A donor in an oblate valley

The masses along x, y and z are 1, 1 and 0.2. In effective atomic units H = ½p_x² + ½p_y² + 2.5p_z² − 1/r. Enclose E, the second level with L_z = m = 0 and odd parity under z → −z, in the 3D continuum.

Bounds are rounded outwards (lower ones down, upper ones up). Gaps and percentages come from the printed numbers.

Lowering every inverse mass to 1 leaves a Coulomb level with n = 3, so E ≥ −1/(2·1·3²) ≥ −0.05556.

To prove E ≥ ε, show that H − ε has at most one negative eigenvalue. For a share t of the kinetic energy, write H − ε = [t(p² + λ²)/2 − 1/r] + W. The bracket is diagonal in the Sturmians, which are Coulomb functions with the common exponent λ and ⟨1/r⟩ = 1. Its entries are tλn − 1, with n = radial nodes + ℓ + 1, so only the first few are negative. W is a sum of squares ‖Xψ‖². Projecting each Xψ on a few Sturmians can only lower it, and leaves a finite matrix (Bazley–Fox).

Take t = 1, λ = 0.22 and ε = −0.02421, so that W = 2p_z² + 0.00001. Drop the last term, which is positive. Let c₁ to c₉ be ψ's coefficients on (nℓ) = 2p, 3p, 4p, 4f, 5p, 5f, 6p, 6f, 6h. The bracket is nonnegative on all others, and on these it gives
  −0.56c₁² − 0.34c₂² − 0.12c₃² − 0.12c₄² + 0.1c₅² + 0.1c₆² + 0.32c₇² + 0.32c₈² + 0.32c₉².
Projected on n ≤ 5, the term in p_z² adds
  0.5238(c₁ + (12/25)c₂ − (2√10/125)c₃ − 0.6072c₄ − (√5/25)c₅ − (3√5/25)c₆ − (√35/125)c₇ − (9√10/250)c₈)²
  + 0.6336(c₂ + (7√10/40)c₃ + (√10/60)c₄ − (√5/12)c₅ − (√5/4)c₆ − (√35/60)c₇ − (3√10/40)c₈)²
  + 0.6930(c₃ + (2/21)c₄ + (√2/3)c₅ + (√2/21)c₆ − (√14/21)c₇ − (3/7)c₈)²
  + 0.6537(c₄ + (5√2/52)c₆ − (4/39)c₈ − (5√35/39)c₉)²
  + 0.6160(c₅ + (1/7)c₆ + (2√7/7)c₇ + (3√2/14)c₈)²
  + 0.3022(c₆ + (√2/3)c₈ + (2√70/75)c₉)²
  + 0.2200(c₇)²
  + 0.2200(c₈)²
  + 0.2200(c₉)².
The sum has the diagonal −0.0362, 0.414, 0.768, 0.735, 0.896, 0.666, 0.921, 0.840, 0.931. Eliminating c₉ down to c₁ gives the pivots 0.931, 0.833, 0.868, 0.595, 0.667, 0.423, 0.402, −0.010, 1.78. With only one negative pivot, E ≥ −0.02421.

Now every square is projected on n ≤ N + 1 and ℓ ≤ max ℓ + 1. The upper bound is Rayleigh–Ritz's on n ≤ N, with its own λ, and both are checked in interval arithmetic.
N | max ℓ | functions | λ | t | lower | upper | gap/binding | seconds, given λ
3 | 2 | 2 | 0.2 | 0.99997 | −0.0253 | −0.0163 | 0.43 | 0.02
4 | 3 | 4 | 0.2 | 0.99997 | −0.0231 | −0.0175 | 0.27 | 0.02
6 | 5 | 9 | 0.2 | 0.99997 | −0.02143 | −0.02007 | 0.065 | 0.02
8 | 7 | 16 | 0.2 | 0.99997 | −0.02104 | −0.02073 | 0.015 | 0.02
11 | 10 | 30 | 0.25 | 0.66 | −0.020915 | −0.020879 | 0.0017 | 0.02
15 | 11 | 54 | 0.3 | 0.46 | −0.0209023 | −0.0208984 | 1.9e-4 | 0.02
21 | 13 | 98 | 0.3 | 0.46 | −0.02090060 | −0.02090015 | 2.2e-5 | 0.04
29 | 16 | 168 | 0.4 | 0.26 | −0.020900406 | −0.020900349 | 2.7e-6 | 0.06
41 | 20 | 310 | 0.5 | 0.16 | −0.0209003812 | −0.0209003798 | 6.7e-8 | 0.1
The binding energy obeys 0.0209003798 ≤ −E ≤ 0.0209003812, and relative gaps use its lower end. The earlier lower bounds fall short of the best upper one by 166% (heaviest mass) and 16% (the worked projection).

At N = 21 and ε = −0.02090060, W = 0.27(p_x² + p_y²) + 2.27p_z² + 0.0002006. Without the term in p_x² + p_y², the bound is −0.0278; without p_z², the bound is −0.089.

Keeping only the lowest angular momenta, at N = 21 and the same λ, with t searched afresh:
max ℓ | its weight in ψ at N = 41 (uncertified) | lower | upper
1 | 0.8294 | −0.0254 | −0.0163
3 | 0.1334 | −0.0226 | −0.0195
5 | 0.0307 | −0.02122 | −0.02058
7 | 0.0056 | −0.020951 | −0.020840
9 | 8.6e-4 | −0.0209076 | −0.0208907

The best Ritz function's moments (uncertified) are ⟨1/r⟩ ≈ 0.0418, ⟨x² + y²⟩ ≈ 388, ⟨z²⟩ ≈ 809, ⟨p_x² + p_y²⟩ ≈ 0.0158 and ⟨p_z²⟩ ≈ 0.00519.

Other levels, bounded the same way:
sector | level | lower | upper | level − E ≥ | ≤
m = 0, even in z | 1 | −0.269355 | −0.269334 | −0.248455 | −0.248433
m = 1, even in z | 1 | −0.083655 | −0.083650 | −0.062755 | −0.062749
m = 1, odd in z | 1 | −0.024572 | −0.024570 | −0.003672 | −0.003669
m = 0, odd in z | 1 | −0.042784 | −0.042782 | −0.021884 | −0.021881

Varying the mass along z:
mass along z | binding at least | at most
0.06 | 0.009584 | 0.009586
0.14 | 0.016708 | 0.016709
0.2 | 0.020900 | 0.020901
0.28 | 0.025716 | 0.025718